A two-dimensional donor in a disc with a harmonic potential: Temple and Lehmann bounds

In effective atomic units, H = −½∇² − 1/r + 32r² acts in the 2D continuum region r < 0.5, with ψ = 0 at r = 0.5. States go as e^(imφ). Enclose E, the lowest level with m = 0. Levels are counted within that sector.

Bounds, including intermediate ones, are rounded outwards (lower ones down, upper ones up). Gaps and percentages come from the printed numbers.

If E < ρ ≤ E₂, the second level, then (H − E)(H − ρ) ≥ 0. That gives Temple's E ≥ ⟨H⟩ − variance/(ρ − ⟨H⟩) whenever ⟨H⟩ < ρ. The term 32r² is at least 0. Removing the wall at r = 0.5 lowers every level, to the Coulomb level n = 3/2, so E₂ ≥ −1²/(2·1.5²) ≥ −0.2223. A share 0.18 of the kinetic energy holds −1/r above its level n = 1/2, −2/0.18. The other 0.82 sees the empty cavity, whose second level exceeds 60.94, so E₂ ≥ 0.82·60.94 − 2/0.18 ≥ 38.85. Rounding down, take ρ = 38.

Put r = ½x and write the radial function as f(x). On 0 < x < 1,
  Hf = [−2x f″ − 2f′ − (2 − 8x³)f]/x.
The measure is x dx, and f needs f(1) = 0. In two dimensions ⟨H²⟩ diverges without the cusp f′(0) = −f(0), so that is imposed too. The first three basis functions are
  f₁ = 1 − x,  Hf₁ = 2 + 8x² − 8x³
  f₂ = x² − x³,  Hf₂ = −8 + 16x + 2x² + 8x⁴ − 8x⁵
  f₃ = x³ − x⁴,  Hf₃ = −18x + 30x² + 2x³ + 8x⁵ − 8x⁶
i, j | ⟨fᵢ, fⱼ⟩ | ⟨fᵢ, Hfⱼ⟩ | ⟨Hfᵢ, Hfⱼ⟩
1, 1 | 1/12 | 7/15 | 418/105
1, 2 | 1/60 | 31/210 | 1787/315
2, 2 | 1/168 | 64/315 | 63058/3465
1, 3 | 1/105 | 31/315 | 18763/3465
2, 3 | 1/252 | 329/1980 | 290266/15015
3, 3 | 1/360 | 1019/6930 | 670441/30030

Alone, f₁ has ⟨H⟩ = 28/5 ≈ 5.6000 and variance 16.41. Subtracting 16.41/32.4 ≈ 0.5065 gives E ≥ 5.093.
The 2×2 secular equation 231ε² − 15652ε + 77288 = 0 has roots 5.3623 and 62.396 (rounded up), so E ≤ 5.3623. Lehmann's vector, which maximizes the Temple bound, is near
  f = 4f₁ − f₂ = 4 − 4x − x² + x³,
  Hf = 16 − 16x + 30x² − 32x³ − 8x⁴ + 8x⁵,
with ⟨H⟩ = 16352/3039 ≈ 5.38072 and variance 1.3224. Subtracting 1.3224/32.619 ≈ 0.04054 gives E ≥ 5.3401.
The 3×3 secular equation ε³ − 235.4398ε² + 10828.36ε − 51402.73 ≈ 0 has roots 5.3568, 54.720 and 175.37 (rounded up), so E ≤ 5.3568. Lehmann's vector is near
  f = 13f₁ − 7f₂ + 3f₃ = 13 − 13x − 7x² + 10x³ − 3x⁴,
  Hf = 82 − 166x + 180x² − 98x³ − 56x⁴ + 80x⁵ − 24x⁶,
with ⟨H⟩ = 110839/20691 ≈ 5.35687 and variance 0.05673. Subtracting 0.05673/32.64 ≈ 0.00174 gives E ≥ 5.35513.

More polynomials close the gap, which is given relative to Δ = E₂ − E ≈ 49.3:
functions | Ritz upper | Temple with Ritz's vector | Lehmann lower | gap/Δ | seconds
1 | 5.61 | 5.09 | 5.09 | 0.011 | 0.001
2 | 5.363 | 5.304 | 5.340 | 4.7e-4 | 0.002
3 | 5.3568 | 5.3544 | 5.3552 | 3.2e-5 | 0.004
4 | 5.356582 | 5.356449 | 5.356510 | 1.5e-6 | 0.005
6 | 5.356577095 | 5.356576888 | 5.356576995 | 2.0e-9 | 0.007

The lower bound that each floor gives, with three functions (the last is min Hψ/ψ for a polynomial with one node):
floor | ρ | Lehmann
free atom | −0.2223 | no bound
shared kinetic energy | 38.85 | 5.35532
local energy | 54.6 | 5.35597
At ρ = 38, raising the lower bound from 5.3552 to 5.356576995 closes 86% of the 3-function gap.

Local-energy bounds on the lowest level at four values of m:
m | lower | upper
0 | 5.356 | 5.357
1 | 27.782 | 27.783
2 | 52.511 | 52.512
3 | 81.952 | 81.953
So E lies below every level of m = 1, 2 and 3.